The first electron miniband of a CdTe/CdMgTe superlattice with eight layers in 22 nm

At zero in-plane momentum, an electron's envelope u(z) has H = −(d/dz) p (d/dz) + V, with p = (38.1/m) meV nm² for a relative mass m. These model layers repeat without end:

layer | material | d (nm) | V (meV) | m
1 | Cd0.7Mg0.3Te | 1 | 360 | 0.12
2 | CdTe | 4 | 0 | 0.1
3 | Cd0.7Mg0.3Te | 1.2 | 360 | 0.12
4 | CdTe | 5 | 0 | 0.1
5 | Cd0.7Mg0.3Te | 0.8 | 360 | 0.12
6 | CdTe | 4 | 0 | 0.1
7 | Cd0.7Mg0.3Te | 1 | 360 | 0.12
8 | CdTe | 5 | 0 | 0.1

Enclose miniband 1 for all Bloch vectors, in meV.

All bounds are rounded outwards (lower ones down, upper ones up). Widths, gaps and percentages come from the printed bounds.

A free (Neumann) cut lets u jump, so it can only lower the levels. A hard (Dirichlet) one forces u = 0, and can only raise them. Neither leaves any dependence on the Bloch vector. Cutting all eight interfaces leaves boxes with levels V + p(jπ/d)², from j = 0 if free and j = 1 if hard. Here p ≈ 317.5, 381.0, 317.5, 381.0, 317.5, 381.0, 317.5, 381.0 and pπ²/d² ≈ 3134, 235.0, 2176, 150.4, 4896, 235.0, 3134, 150.4. Rounded outwards, the free levels start 0, 0 and the hard ones 151, 151.

Cutting through the middles of layers 1, 3, 5 and 7 leaves four wells.

between layers | lowest free levels ≥ | lowest hard levels ≤
1 and 3 | 59.0 | 140.2
3 and 5 | 43.0, 204.3 | 101.6
5 and 7 | 52.3 | 150.6
7 and 1 | 43.7 | 101.3, 406.3

Sorted, these put miniband 1 in [43.0, 101.3] and miniband 2 above 43.7, which doesn't separate them.

Each level is certified by a count. A layer's solution with end values u and w gives ⟨H − E⟩ = a(u² + w²) − 2buw, where q = √(|E − V|/p), a = pq cot qd and b = pq/sin qd (hyperbolic if E < V). Adding these forms gives an exact Schur complement, a cyclic matrix in which neighbouring interfaces couple by −b (the last by +b if u is antiperiodic). So the levels below E number Σ ⌊qd/π⌋, over layers with E > V, plus that matrix's negative pivots (Wittrick–Williams).

By Floquet theory the bottom of miniband 1 is the first periodic level. At E = 47.9, with p and q unrounded in the later columns:

layer | E − V | q | qd | a | b
1 | −312.1 | 0.9915 | 0.991 | 415.297 | 270.887
2 | 47.9 | 0.3546 | 1.418 | 20.764 | 136.679
3 | −312.1 | 0.9915 | 1.190 | 379.034 | 211.128
4 | 47.9 | 0.3546 | 1.773 | −27.675 | 137.898
5 | −312.1 | 0.9915 | 0.793 | 476.808 | 358.126
6 | 47.9 | 0.3546 | 1.418 | 20.764 | 136.679
7 | −312.1 | 0.9915 | 0.991 | 415.297 | 270.887
8 | 47.9 | 0.3546 | 1.773 | −27.675 | 137.898

From the interface before layer 1, the diagonal is 387.622, 436.061, 399.798, 351.359, 449.133, 497.572, 436.061, 387.622 and the corner entry −137.898. These rounded entries have pivots 388, 247, 324, 214, 360, 142, 304, 0.32, of the same signs as the exact ones, so the count is 0 + 0 = 0 and the bottom is above 47.9.

The top of miniband 1 is the first antiperiodic level. At E = 52.4:

layer | E − V | q | qd | a | b
1 | −307.6 | 0.9843 | 0.984 | 413.97 | 271.49
2 | 52.4 | 0.3709 | 1.483 | 12.38 | 141.84
3 | −307.6 | 0.9843 | 1.181 | 377.51 | 211.79
4 | 52.4 | 0.3709 | 1.854 | −41.16 | 147.17
5 | −307.6 | 0.9843 | 0.787 | 475.70 | 358.65
6 | 52.4 | 0.3709 | 1.483 | 12.38 | 141.84
7 | −307.6 | 0.9843 | 0.984 | 413.97 | 271.49
8 | 52.4 | 0.3709 | 1.854 | −41.16 | 147.17

From the interface before layer 1, the diagonal is 372.81, 426.35, 389.89, 336.35, 434.54, 488.08, 426.35, 372.81 and the corner entry 147.17. These rounded entries have pivots 373, 229, 302, 188, 319, 85.1, 190, −2.8, of the same signs as the exact ones, so the count is 0 + 1 = 1 and the top is below 52.4.

Bisecting on the same count gives the levels for each choice of cut:

cut at | bottom ≥ | top ≤ | excess over the last row's width | time
every interface | 0 | 151 | 3332% | –
every barrier | 43.0 | 101.3 | 1225% | 0.5 s
middle of layer 1 only | 46.94 | 52.70 | 31% | 0.3 s on average
middle of layer 2 only | 47.85 | 52.31 | 1.4% | –
middle of layer 3 only | 47.00 | 53.08 | 38% | –
middle of layer 4 only | 46.53 | 54.54 | 82% | –
middle of layer 5 only | 47.14 | 55.51 | 90% | –
middle of layer 6 only | 47.45 | 56.09 | 96% | –
middle of layer 7 only | 47.74 | 54.89 | 63% | –
middle of layer 8 only | 47.74 | 53.59 | 33% | –
no cut | 47.91 | 52.31 | – | 55 ms

The free cut in layer 1 loses about 0.97 at the bottom. Adding γu² just after it and subtracting γu² just before it changes nothing in the uncut crystal, but makes the bound 47.64 at γ = −22, 47.91 at γ = −45 and 46.15 at γ = −90 meV nm. These γ are chosen from the uncut crystal's edge state, as about half, once and twice its p(du/dz)/u ≈ −44.8 there.

With no cut, the bottom is also at most 47.92 and the top at least 52.30, so the width lies in [4.38, 4.40]. Miniband 2 starts in [56.09, 56.10], so the gap above lies in [3.78, 3.80].